The 6fφ level of NeH¹⁰⁺ at R = 2 bohr

An electron in ℝ³ has H = −½Δ − 10/r_A − 1/r_B in atomic units, with A and B fixed 2 apart. In ξ = (r_A+r_B)/2 and η = (r_B−r_A)/2, 6fφ has axial angular momentum m = 3, 2 nodes in ξ and no node in η. We enclose the 6fφ eigenvalue E.

Bounds are rounded outwards (lower ones down, upper ones up). Gaps and percentages come from the printed numbers, unless stated otherwise.

At R = 0 the level is the 6f state of charge 11, at −121/72. At large R, 6fφ becomes A's n = 6 parabolic state with n₁ = 2, n₂ = 0, at −25/18.

With E = −(1/2)p², 2r_Ar_B(H−E) splits into
X = −∂(ξ²−1)∂ + 9/(ξ²−1) + p²(ξ²−1) − 22ξ on ξ > 1 and Y = −∂(1−η²)∂ + 9/(1−η²) + p²(1−η²) − 18η on |η| < 1.
Let α be X's third eigenvalue, and β Y's lowest. Both grow with p, and they cancel at the p of 6fφ. So any p and λ with α ≥ λ ≥ −β prove E ≥ −(1/2)p², and the reverse inequalities prove the reverse.

For a lower bound take p = 1.8 and λ = −10.3, and put ν = 22/2p = 55/9 and x = 3.6(ξ−1). Expand in Laguerre functions, f = x^(3/2) e^(−x/2) Σ cₖLₖ⁽³⁾(x), whose squared norms go as the binomials C(k+3,3). X is the diagonal 7.2(k+2) − ν(ν−1) − 22, plus D†D with D = x d/dx + x/2 − 46/9, minus 16.2/(x+7.2). D†D is a sum of squares that link neighbouring k. The last term is −9/4 plus more squares, since f²x/(x+7.2) is the minimum of (f−d)² + xd²/7.2 over a second series d with coefficients dₖ. Dropping the squares that reach k ≥ 5 can only lower X + 10.3. It leaves a diagonal tail ≥ 5.21 and this form, exact in the proof and rounded here:
−30.78c₀² − 94.34c₁² − 163.8c₂² − 183.7c₃² − 69.46c₄² + (3.611c₀ + 4c₁)² + 4(2.611c₁ + 5c₂)² + 10(1.611c₂ + 6c₃)² + 20(0.6111c₃ + 7c₄)² + 2.25(c₀ − d₀)² + 9(c₁ − d₁)² + 22.5(c₂ − d₂)² + 45(c₃ − d₃)² + 78.75(c₄ − d₄)² + 1.25(d₀ − d₁)² + 6.25(d₁ − d₂)² + 18.75(d₂ − d₃)² + 43.75(d₃ − d₄)².
Gaussian elimination, here and below on the exact form, gives the pivots 3.50 (d₀), −16.9 (c₀), 16.1 (d₁), −35.6 (c₁), 45.5 (d₂), 44.0 (c₂), 96.7 (d₃), 12.4 (c₃), 96.4 (d₄), 395 (c₄). Each negative one counts an eigenvalue under λ, and with 2 negative pivots, α ≥ −10.3.

On series Σ (2l+1)uₗPₗ⁽³⁾(η) of associated Legendre functions, Y − 10.3 has the form Σ C(l+3,6)[(2l+1)(l²+l−28.3)uₗ² + 18(l+4)(uₗ−uₗ₊₁)² + 3.24(l+4)(l+5)(uₗ−uₗ₊₂)²/(2l+3)]. Dropping the squares that reach l ≥ 7 leaves a tail ≥ 27.7 and this symmetric 4×4 band matrix:
l | diagonal | to l+1 | to l+2 | pivot
3 | 32.06 | −126 | −20.16 | 32.1
4 | 759.6 | −1008 | −148.5 | 264
5 | 6088 | −4536 | – | 1604
6 | 19645 | – | – | 3044
With no negative pivot, β ≥ 10.3 and E ≥ −(1/2)(1.8)² ≥ −1.620.

For an upper bound keep every square, but set the coefficients with k ≥ 5 or l ≥ 7 to zero, which can only raise α and β. At p = 1.785, λ = −10.7 and ν = 2200/357, X + 10.7 gives
−31.08c₀² − 95.77c₁² − 168.0c₂² − 193.3c₃² − 88.32c₄² + (3.662c₀ + 4c₁)² + 4(2.662c₁ + 5c₂)² + 10(1.662c₂ + 6c₃)² + 20(0.6625c₃ + 7c₄)² + 35(−0.3375c₄)² + 2.25(c₀ − d₀)² + 9(c₁ − d₁)² + 22.5(c₂ − d₂)² + 45(c₃ − d₃)² + 78.75(c₄ − d₄)² + 1.261(d₀ − d₁)² + 6.303(d₁ − d₂)² + 18.91(d₂ − d₃)² + 44.12(d₃ − d₄)² + 88.24d₄²,
with pivots 3.51 (d₀), −16.9 (c₀), 16.1 (d₁), −35.5 (c₁), 45.7 (d₂), 44.5 (c₂), 97.1 (d₃), −6.54 (c₃), 202 (d₄), 2092 (c₄), so α < −10.7. Y − 10.7 gives Σ C(l+3,6)[(2l+1)(l²+l−28.7)uₗ² + 18(l+4)(uₗ−uₗ₊₁)² + 3.186225(l+4)(l+5)(uₗ−uₗ₊₂)²/(2l+3)], which is about −5915 at (u₃, u₄, u₅, u₆) = (100, 23, 4, 1). So β < 10.7 and E < −1.593.

Keeping N Laguerre and L Legendre terms, and tuning p, gives these bounds on E. The spreads are the distances between the two bounds on α, and on β, at the true p.
N | L | α spread | β spread | lower | upper | gap/(−E) | time
0 | 0 | – | – | −3.61 | none | – | 7 ms
4 | 2 | 2 | 11 | −2.14 | −1.56 | 36% | 9 ms
5 | 4 | 0.0005 | 0.3 | −1.616 | −1.603 | 0.81% | 8 ms
5 | 6 | 0.0005 | 0.0005 | −1.604361 | −1.604317 | 0.0027% | 10 ms
6 | 8 | 2×10⁻⁵ | 3×10⁻⁷ | −1.60433049 | −1.60432981 | 4.2×10⁻⁵% | 9 ms
8 | 8 | 8×10⁻⁸ | 3×10⁻⁷ | −1.604330191 | −1.604330174 | 1.1×10⁻⁶% | 10 ms
The first row, with no squares, solves 16p + 11/p − 121/p² = 30.25. With long cuts but one whole group of squares omitted, the bound is −2.32 without 18(1−η) (45% too low), −2.23 without D†D (39% too low), −1.73 without p²(1−η²) (7.8% too low) and −1.645 without the differences of the dₖ (2.5% too low).

Uncertified, the eigenfunctions of X and Y for 6fφ have ⟨ξ⟩ = 2.985, ⟨ξ²⟩ = 11.90, ⟨η⟩ = 0.408 and ⟨η²⟩ = 0.236. So ⟨1/r_A⟩ = (2.985 + 0.408)/(11.90 − 0.236) = 0.291, ⟨1/r_B⟩ = (2.985 − 0.408)/(11.90 − 0.236) = 0.221. Their unrounded values give ⟨−½Δ⟩ = 1.52 and, by the virial theorem, dE/dR = 0.040.

Changing B's charge at R = 2, cuts that reach a gap of 0.01% before rounding give:
Z_B | p | N | L | E
0 | 1.7 | 5 | 6 | [−1.3890, −1.3888]
0.25 | 1.7 | 5 | 6 | [−1.4418, −1.4417]
0.5 | 1.7 | 5 | 6 | [−1.4953, −1.4952]
0.75 | 1.8 | 5 | 6 | [−1.5495, −1.5494]
1 | 1.8 | 5 | 6 | [−1.6044, −1.6043]
1.25 | 1.8 | 5 | 6 | [−1.6600, −1.6598]
1.5 | 1.9 | 5 | 6 | [−1.7162, −1.7160]